Ground-state bootstrap of a chain of double wells

On the whole of ℝ³, with ħ = 1, H = 0.5p_x² + p_y² + 0.5p_z² + V and
  V = −(x² + y² + z²) + (x⁴ + y⁴ + z⁴) − 0.5(xy + yz) − 0.25x.
Bound the ground energy E₀ on both sides.

Bounds, including derived ones, are rounded outwards (lower ones down, upper ones up). Widths, growth factors and percentages come from the printed numbers.

Expanded, V = x⁴ + y⁴ + z⁴ − x² − 0.5xy − y² − 0.5yz − z² − 0.25x. The partial derivatives of V are
  V_x = 4x³ − 2x − 0.5y − 0.25
  V_y = 4y³ − 0.5x − 2y − 0.5z
  V_z = 4z³ − 0.5y − 2z
Stationarity, ⟨[H, O]⟩ = 0, gives
  O = xp_x: ⟨p_x²⟩ = 4⟨x⁴⟩ − 2⟨x²⟩ − 0.5⟨xy⟩ − 0.25⟨x⟩
  O = yp_y: ⟨p_y²⟩ = 2⟨y⁴⟩ − 0.25⟨xy⟩ − ⟨y²⟩ − 0.25⟨yz⟩
  O = zp_z: ⟨p_z²⟩ = 4⟨z⁴⟩ − 0.5⟨yz⟩ − 2⟨z²⟩
  O = p_x: 4⟨x³⟩ − 2⟨x⟩ − 0.5⟨y⟩ − 0.25 = 0
  O = p_y: 4⟨y³⟩ − 0.5⟨x⟩ − 2⟨y⟩ − 0.5⟨z⟩ = 0
So E₀ = ⟨ε⟩, with ε = 3x⁴ + 3y⁴ + 3z⁴ − 2x² − xy − 2y² − yz − 2z² − 0.375x.

Every state has ⟨O†O⟩ ≥ 0, and the ground state also has ⟨O†[H, O]⟩ ≥ 0, as O cannot lower its energy. For O = ∂_x + W, with a polynomial W, these are ⟨P⟩ ≥ 0 and ⟨N⟩ ≥ 0, where
  P = xV_x + W² − W_x, N = ½V_xx − 2WV_x + 0.5W_x² + W_y² + 0.5W_z², and likewise in the other variables, with their own ⟨p²⟩ from above as the first term of P.

From below:
  O = ∂_x − 0.2 + 0.8x − 0.2y − 0.1z + 0.2x²: P₁ = 4.04x⁴ + 0.32x³ − 0.08x²y − 0.04x²z − 1.44x² − 0.82xy − 0.16xz + 0.04y² + 0.04yz + 0.01z² − 0.97x + 0.08y + 0.04z − 0.76
  O = ∂_y − 0.2x + 0.8y − 0.2z: P₂ = 2y⁴ + 0.04x² − 0.57xy + 0.08xz − 0.36y² − 0.57yz + 0.04z² − 0.8
  O = ∂_z − 0.1x − 0.2y + 0.8z: P₃ = 4z⁴ + 0.01x² + 0.04xy − 0.16xz + 0.04y² − 0.82yz − 1.36z² − 0.8
  ε − 0.5P₁ − P₂ − 0.5P₃ = 0.98x⁴ + y⁴ + z⁴ − 0.16x³ + 0.04x²y + 0.02x²z − 1.325x² − 0.04xy + 0.08xz − 1.68y² − 0.04yz − 1.365z² + 0.11x − 0.04y − 0.02z + 1.58
This equals −0.17 + vᵀGv, where the positive pivots of G's Gaussian elimination show that it is a sum of squares:
  v = (z², y², x², z, y, x, 1), G = [1, 0, 0, 0, 0, 0, −0.71; 0, 1, 0, 0, 0, 0, −0.85; 0, 0, 0.98, 0.01, 0.02, −0.08, −0.69; 0, 0, 0.01, 0.055, −0.02, 0.04, −0.01; 0, 0, 0.02, −0.02, 0.02, −0.02, −0.02; 0, 0, −0.08, 0.04, −0.02, 0.055, 0.055; −0.71, −0.85, −0.69, −0.01, −0.02, 0.055, 1.75], pivots ≈ 1.0, 1.0, 0.98, 0.055, 0.012, 0.017, 0.033
Hence E₀ ≥ −0.17.

From above:
  O = ∂_x + 2.7x − 0.1y: N₄ = −21.6x⁴ + 0.8x³y + 16.8x² + 2.3xy − 0.1y² + 1.35x − 0.05y + 2.655
  O = ∂_y − 0.1x + 2.2y − 0.1z: N₅ = 0.8xy³ − 17.6y⁴ + 0.8y³z − 0.1x² + 1.8xy − 0.2xz + 14.8y² + 1.8yz − 0.1z² + 3.85
  O = ∂_z − 0.1y + 2.8z: N₆ = 0.8yz³ − 22.4z⁴ − 0.1y² + 2.4yz + 17.2z² + 2.93
  −ε − 0.16N₄ − 0.2N₅ − 0.15N₆ − 0.07V_x = 0.456x⁴ − 0.128x³y − 0.16xy³ + 0.52y⁴ − 0.16y³z − 0.12yz³ + 0.36z⁴ − 0.28x³ − 0.668x² + 0.272xy + 0.04xz − 0.929y² + 0.28yz − 0.56z² + 0.299x + 0.043y − 1.6168
This is −2.7 plus a sum of squares, whose exact Gram matrix has size 9.
Hence E₀ ≤ 2.7.

Give weight 1 to x, y and z and weight 2 to each momentum. Both conditions, for all O up to a total weight, and stationarity, for products of two such O, form a semidefinite program in the moments. Its least and greatest ⟨H⟩ bound E₀, and its duals are checked exactly. The width between the bounds is relative to the zero-point energy, E₀ − min V ≈ 2.83.

constraints | free moments | lower | upper | width | seconds
⟨V⟩ with position moments only | 34 | −1.5460 | none | — | 0.03
weight 2, without ⟨O†[H, O]⟩ ≥ 0 | 28 | −0.05 | none | — | 0.04
weight 2 (13 operators) | 46 | −0.05 | 2.54 | 0.92 | 0.1
weight 3 (32 operators) | 134 | 1.260 | 1.57 | 0.11 | 2
weight 4 (71 operators) | 263 | 1.28871 | 1.301 | 0.0043 | 31

Trial states give E₀ ≤ 1.314 (Hartree product) and E₀ ≤ 1.28892 (24 oscillator states a variable). The bootstrap's upper bound passes the first at weight 4.

With constraints left out at weight 3, each bound's distance from the opposite end of the best interval, [1.28871, 1.28892], grows by the factor in brackets:

restriction | lower | upper
momenta appear in no product | 1.244 (×1.6) | 2.50 (×4.3)
⟨O†[H, O]⟩ ≥ 0 only to weight 2, stationarity kept | −0.05 (×46) | 2.54 (×4.4)
⟨O†O⟩ only to weight 2 | −0.05 (×46) | 2.54 (×4.4)
no O of weight 3 acts on x | 0.89 (×14) | 1.85 (×2.0)
no O of weight 3 acts on y | 0.72 (×20) | 1.98 (×2.5)

The same constraints bound other means. The further columns are uncertified.

mean of | certified at weight 3 | a loose optimum at weight 2, without ⟨O†[H, O]⟩ ≥ 0 | Hartree product state
x | [0.05, 0.28] | 0.040 | 0.16
y | [−0.08, 0.16] | 0.0026 | 0.034
z | [−0.11, 0.14] | 0.00021 | 0.010
x² | [0.36, 0.47] | 0.69 | 0.40
y² | [0.417, 0.509] | 0.81 | 0.45
z² | [0.346, 0.444] | 0.69 | 0.38
xy | [−0.01, 0.14] | 0.24 | 0.0054
yz | [−0.01, 0.13] | 0.24 | 0.00036
xz | [−0.06, 0.11] | 0.12 | 0.0016

The variance of x is at least 0.281, so the dipole sum rule makes its polarizability at least 4 × 0.281² ≥ 0.315. A Gaussian with variances 0.34, 0.41 and 0.34, centred at (0.12, 0.02, 0.01), gives E₀ ≤ 1.438, above the best upper bound by 5.3% of the zero-point energy. The harmonic approximation min V + ½Σω, with min V ≈ −1.546 and ω ≈ 2.36, 2.52, 3.72, gives 2.754, which is provably too high.